Three lower bounds compared for a sech-type well in four-dimensional hyperbolic space

(a) A particle in four-dimensional hyperbolic space of curvature −1 has H = −∇² + V with V = −4 sech²r − 4 sech⁴r − 8 sech⁶r (ħ²/2m = 1), where r is the distance from a fixed point. E₀ is its lowest energy. Bound E₀ by a solvable potential, by a factorization and by Temple's inequality.
(b) As in (a), with V = −16 sech²r − 4 sech⁴r − 8 sech⁶r.

Bounds are rounded outwards (lower ones down, upper ones up), and energy variances are rounded up. Gaps, percentages and ratios of misses come from the rounded numbers as printed.

(a) The ground state has no node, so work among radial states. Here ∇²ψ = ψ″ + 3ψ′ coth r, with weight sinh³r. Put y = sech²r ∈ (0, 1], so that y′ = −2y tanh r, tanh²r = 1 − y and V = −4y − 4y² − 8y³.

The Pöschl–Teller potential V₀ = −63y/4 has levels eₙ = 9/4 − (2 − 2n)² for n < 1, and a continuum from 9/4. Since
  V − V₀ + 1/4 = 1/4 + 47y/4 − 4y² − 8y³ = (1 − y)(1/4 + 12y + 8y²) ≥ 0
min–max gives E₀ ≥ −7/4 − 1/4 = −2.

For real W(r), integrating ‖ψ′ + Wψ‖² by parts gives H = A†A + U, with A = d/dr + W and U = V + div W − W², where div W = W′ + 3W coth r. As A†A ≥ 0, E₀ ≥ inf U, and a number lies under U if the difference can be written with no negative term. With W = (a + by) tanh r, U = 3a − a² + (a² − 2ab + a + b − 4)y + (2ab − b² + 3b − 4)y² + (b² − 8)y³, and inf U is largest near a = 2.34 and b = 1.93. For W = (23/10 + 2y) tanh r,
  div W = 69/10 + 43y/10 + 6y² and W² = 529/100 + 391y/100 − 26y²/5 − 4y³
  U = 161/100 − 361y/100 + 36y²/5 − 4y³
  U − 21/20 = 14/25 − 361y/100 + 36y²/5 − 4y³ = (y − 7/20)²(152/35 − 4y) + (2/35)(y − 7/10)² ≥ 0
so E₀ ≥ 21/20 = 1.05.

Let E₁ be the bottom of the rest of the spectrum in this sector. The Pöschl–Teller potential V₀ = −154y/9 has levels eₙ = 9/4 − (13/6 − 2n)² for n < 13/12, and a continuum from 9/4. Since
  V − V₀ = 118y/9 − 4y² − 8y³ = y(1 − y)(12 + 8y) + 10y/9 ≥ 0
min–max gives E₁ ≥ 20/9. If E₁ ≥ ρ, then (H − E₀)(H − ρ) ≥ 0, so a state of mean energy η < ρ and variance σ² gives Temple's bounds η − σ²/(ρ − η) ≤ E₀ ≤ η.

For ψ = (1 + y)φ with φ = (sech r)^(5/2), (H − 1)ψ = (1/4 − 3y + 67y²/4 − 12y³ − 8y⁴)φ. Averaging over the normalized φ², ⟨yⁿ⁺¹⟩/⟨yⁿ⟩ = (n + 1)/(n + 3), so ⟨y⟩ = 1/3, ⟨y²⟩ = 1/6, ⟨y³⟩ = 1/10, ⟨y⁴⟩ = 1/15, ⟨y⁵⟩ = 1/21, ⟨y⁶⟩ = 1/28, ⟨y⁷⟩ = 1/36 and ⟨y⁸⟩ = 1/45. Then
  ‖ψ‖² = ⟨1 + 2y + y²⟩ = 1 + 2/3 + 1/6 = 11/6
  (ψ, (H − 1)ψ) = ⟨1/4 − 11y/4 + 55y²/4 + 19y³/4 − 20y⁴ − 8y⁵⟩ = 1/4 − 11/12 + 55/24 + 19/40 − 4/3 − 8/21 = 27/70
  ‖(H − 1)ψ‖² = ⟨1/16 − 3y/2 + 139y²/8 − 213y³/2 + 5577y⁴/16 − 354y⁵ − 124y⁶ + 192y⁷ + 64y⁸⟩ = 1/16 − 1/2 + 139/48 − 213/20 + 1859/80 − 118/7 − 31/7 + 16/3 + 64/45 = 2599/5040
so η = 1 + (27/70)/(11/6) = 466/385 and σ² = (2599/5040)/(11/6) − (81/385)² < 0.238. Thus E₀ ≥ 466/385 − 0.238/(20/9 − 466/385) > 0.975.

So 1.050 ≤ E₀ ≤ 1.211, a gap of 15% of the binding energy (1.05 below the continuum at 9/4). Numerically (uncertified) E₀ ≈ 1.1985. On the same scale the lower bounds −2.000, 1.050 and 0.975 miss it by 305%, 14% and 21%, and the upper by 1.2%. Here the factorization comes 0.2235/0.1485 ≈ 1.5 times closer than Temple's inequality.

(b) Put y = sech²r ∈ (0, 1], so that y′ = −2y tanh r, tanh²r = 1 − y and V = −16y − 4y² − 8y³.

The Pöschl–Teller potential V₀ = −437y/16 has levels eₙ = 9/4 − (13/4 − 2n)² for n < 13/8, and a continuum from 9/4. Since
  V − V₀ + 3/4 = 3/4 + 181y/16 − 4y² − 8y³ = (1 − y)(11/16 + 12y + 8y²) + 1/16 ≥ 0
min–max gives E₀ ≥ −133/16 − 3/4 = −145/16.

With W = (a + by) tanh r, U = 3a − a² + (a² − 2ab + a + b − 16)y + (2ab − b² + 3b − 4)y² + (b² − 8)y³, and inf U is largest near a = 4.01 and b = 1.61. For W = (4 + 13y/8) tanh r,
  div W = 12 + 45y/8 + 39y²/8 and W² = 16 − 3y − 663y²/64 − 169y³/64
  U = −4 − 59y/8 + 719y²/64 − 343y³/64
  U + 89/16 = 25/16 − 59y/8 + 719y²/64 − 343y³/64 = (y − 1/2)²(19375/3584 − 343y/64) + (1681/3584)(y − 55/82)² ≥ 0
so E₀ ≥ −89/16 > −5.563.

The Pöschl–Teller potential V₀ = −696y/25 has levels eₙ = 9/4 − (33/10 − 2n)² for n < 33/20, and a continuum from 9/4. Since
  V − V₀ + 1/6 = 1/6 + 296y/25 − 4y² − 8y³ = (1 − y)(4/25 + 12y + 8y²) + 1/150 ≥ 0
min–max gives E₁ ≥ 14/25 − 1/6 = 59/150 > 1/3.

For ψ = φ = sech⁵r, (H + 10)ψ = (14y − 4y² − 8y³)φ. Averaging over the normalized φ², ⟨yⁿ⁺¹⟩/⟨yⁿ⟩ = (2n + 7)/(2n + 11), so ⟨y⟩ = 7/11, ⟨y²⟩ = 63/143, ⟨y³⟩ = 21/65, ⟨y⁴⟩ = 21/85, ⟨y⁵⟩ = 63/323 and ⟨y⁶⟩ = 3/19. Then
  (ψ, (H + 10)ψ) = ⟨14y − 4y² − 8y³⟩ = 98/11 − 252/143 − 168/65 = 3262/715
  ‖(H + 10)ψ‖² = ⟨196y² − 112y³ − 208y⁴ + 64y⁵ + 64y⁶⟩ = 12348/143 − 2352/65 − 4368/85 + 4032/323 + 192/19 = 15276/715
so η = −10 + 3262/715 = −3888/715 and σ² = 15276/715 − (3262/715)² < 0.552. Thus E₀ ≥ −3888/715 − 0.552/(1/3 + 3888/715) > −5.534.

So −5.534 ≤ E₀ ≤ −5.437, a gap of 1.3% of the binding energy (7.71 below the continuum at 9/4). Numerically (uncertified) E₀ ≈ −5.4642. On the same scale the lower bounds −9.063, −5.563 and −5.534 miss it by 47%, 1.3% and 0.91%, and the upper by 0.35%. Here Temple's inequality comes 0.0988/0.0698 ≈ 1.4 times closer than the factorization.